Moment hierarchy for a compass-type model on a four-coordinated cubic net, K = (0.6, 1)

Spins 1/2 with Pauli matrices σ = (X, Y, Z) sit on an infinite four-coordinated cubic net. Its 3D cell has twelve sites (A1 to A12), and A10(1,0,1) is A10 shifted by (1,0,1) cells. Each cell's 24 bonds form two symmetry classes:
class 1, K₁ = 0.6: x-bonds A1–A2, A3–A11, A4–A12, A5–A9, A6–A10, A7–A8; y-bonds A1–A12, A2–A4, A3–A7, A5–A10(1,0,1), A6–A9(−1,0,−1), A8–A11 (making squares)
class 2, K₂ = 1: z-bonds A1–A5, A1–A7, A2–A3, A2–A6, A3–A6(0,−1,0), A4–A8(1,1,0), A4–A10, A5–A7(1,0,0), A8–A10(0,0,1), A9–A11(1,1,1), A9–A12, A11–A12(−1,−1,0) (making chains)
H = Σ K σᵞᵢσᵞⱼ counts each bond once. Here γ is the bond's own axis. Bound the ground-state energy per site, e.

Bounds and proved ranges are rounded outwards (lower ends down, upper ends up), and a tiny safety margin can shift even round values. Gaps and percentages come from the printed numbers.

Let k₁, k₂ be the means of ⟨σᵞσᵞ⟩ over each class. Then e = 0.6 k₁ + k₂. A symmetry that permutes the bonds' axes permutes X, Y and Z with them, by a rotation that includes time reversal if the permutation is odd. Squares give a first bound. Products are symmetrized, so that anticommuting strings cancel, and a string outside H is bounded by ±1.
Call A1 site 0 and A2, A12, A5, A7 sites 1 to 4, with T₁ = X₀X₁+Y₀Y₂ and T₂ = Z₀Z₃+Z₀Z₄. For V = 2.2 + 0.6 T₁ + T₂,
  0 ≤ V² = 4.84 + 2.64 T₁ + 4.4 T₂ + 0.36 T₁² + 1.2 T₁T₂ + T₂².
On average T₁ = 2k₁, T₂ = 2k₂, T₁² = 2, T₁T₂ = 0 and T₂² ≤ 4, so 5.28 k₁ + 8.8 k₂ ≥ −9.56.
Multiplying by 5/44 gives e ≥ −1.0864.

Any state bounds e from above. These repeat a unit along the given cell vectors, perhaps with commuting or disjoint gates on top, so that interval arithmetic can evaluate them on the infinite lattice.
optimized unit | repeated by | e ≤
24 unentangled spins | (1,1,0) (1,0,1) (0,1,1) | −1 + 10⁻⁶
24 spins with 48 commuting gates exp(−iθSᶻSᶻ), one a bond, in local axes | (1,1,0) (1,0,1) (0,1,1) | −1.0444
two 12-site clusters | (1,1,0) (1,0,1) (0,1,1) | −1.0074
two 12-site clusters joined by six 4-site gates | (1,1,0) (1,0,1) (0,1,1) | −1.0334

The matrix ⟨P†Q⟩ over any list of operators is positive semidefinite in every state. A ground state averaged over symmetries keeps its energy, so entries can be equated under translations and 24 point operations, and many vanish or coincide by spin symmetries and time reversal. Optimizing over the remaining entries, or moments, is a semidefinite program, whose dual certificate is verified in interval arithmetic. The list is centred on A1, with 1 included, and reach is the sum of an operator's sites' distances from the centre, in bonds. For example, with A1, A2, A12, A5 as sites 0 to 3, the matrix's real part includes
P \ Q | X₀ | X₁ | iY₀Z₃ | iZ₀Y₂
X₀ | 1 | k₁ | −k₂ | k₁
X₁ | k₁ | 1 | 0 | 0
iY₀Z₃ | −k₂ | 0 | 1 | 0
iZ₀Y₂ | k₁ | 0 | 0 | 1

rung | operators added (how many) | moments | e ≥ | relative gap to −1.0444 | uncertified k₁, k₂ | seconds
1 | X, Y, Z to reach 1 (15); H's own bond strings to reach 1 (4) | 3 | −1.0863 | 4.0% | −0.28, −0.92 | <0.1
2 | X, Y, Z to reach 6 (702); H's own bond strings to reach 10 (190) | 980 | −1.0863 | 4.0% | −0.28, −0.92 | 1
3 | other Pauli strings on bonds to reach 8 (752) | 1062 | −1.0565 | 1.2% | −0.19, −0.94 | 2
4 | products of spins two steps apart to reach 2 (135) | 1243 | −1.0535 | 0.87% | −0.19, −0.94 | 2
5 | three-spin products to reach 3 (486) | 1388 | −1.0463 | 0.18% | −0.16, −0.95 | 3
6 | H's own bond strings to reach 12 (350); other Pauli strings on bonds to reach 12 (2800); products of spins two steps apart to reach 9 (2718); three-spin products to reach 5 (891) | 4457 | −1.0459 | 0.14% | −0.16, −0.95 | 60
Three-spin products live on connected triples.

Starting from rung 5's −1.0463, each group of operators is either dropped or extended by one shell, and the extensions' gains were used to choose rung 6:
operators | e ≥ if dropped | next reach (how many) | moments | e ≥ if extended
X, Y, Z | −1.0463 | not run | – | –
H's own bond strings | −1.0473 | 11 (330) | 2243 | −1.0462
other Pauli strings on bonds | −1.0463 | 9 (1424) | 1507 | −1.0463
products of spins two steps apart | −1.0463 | 4 (459) | 1555 | −1.0461
three-spin products | −1.0535 | 4 (567) | 1518 | −1.0463
Dropping three-spin products costs most, 0.0072 or 379% of that rung's gap. Adding other Pauli strings on bonds gained 0.0298 at first, but none of that is lost by dropping them now.

Rung 6 raises the −1.0864 worked out above to −1.0459, with a separate certificate that isn't printed. So −1.0459 ≤ e ≤ −1.0444. Diagonalizing 12 sites with periods (1,0,0) (0,1,0) (0,0,1) gives an uncertified −0.6206, which the upper bound rules out for the infinite lattice. Minimizing and maximizing a mean under rung 5 and e ≤ −1.0444 bounds it too.
symmetry-averaged mean | rung 6, uncertified | best trial state | proved range
k₁ | −0.156 | −0.147 | −0.191 to −0.125
k₂ | −0.952 | −0.957 | −0.969 to −0.929

At other values of K₁, rung 5 and a state with commuting gates, its repeating unit and angles chosen afresh for each row, give these bounds, beside the rung's uncertified means:
K₁ | e ≥ | e ≤ | relative gap | k₁ | k₂
0 | −1.0001 | −0.9999 | 0.020% | 0.00 | −1.00
0.2 | −1.0051 | −1.0049 | 0.020% | −0.05 | −0.99
0.4 | −1.0203 | −1.0199 | 0.039% | −0.10 | −0.98
0.8 | −1.0838 | −1.0784 | 0.50% | −0.22 | −0.91
1 | −1.1340 | −1.1211 | 1.2% | −0.28 | −0.85
1.4 | −1.2756 | −1.2302 | 3.7% | −0.42 | −0.68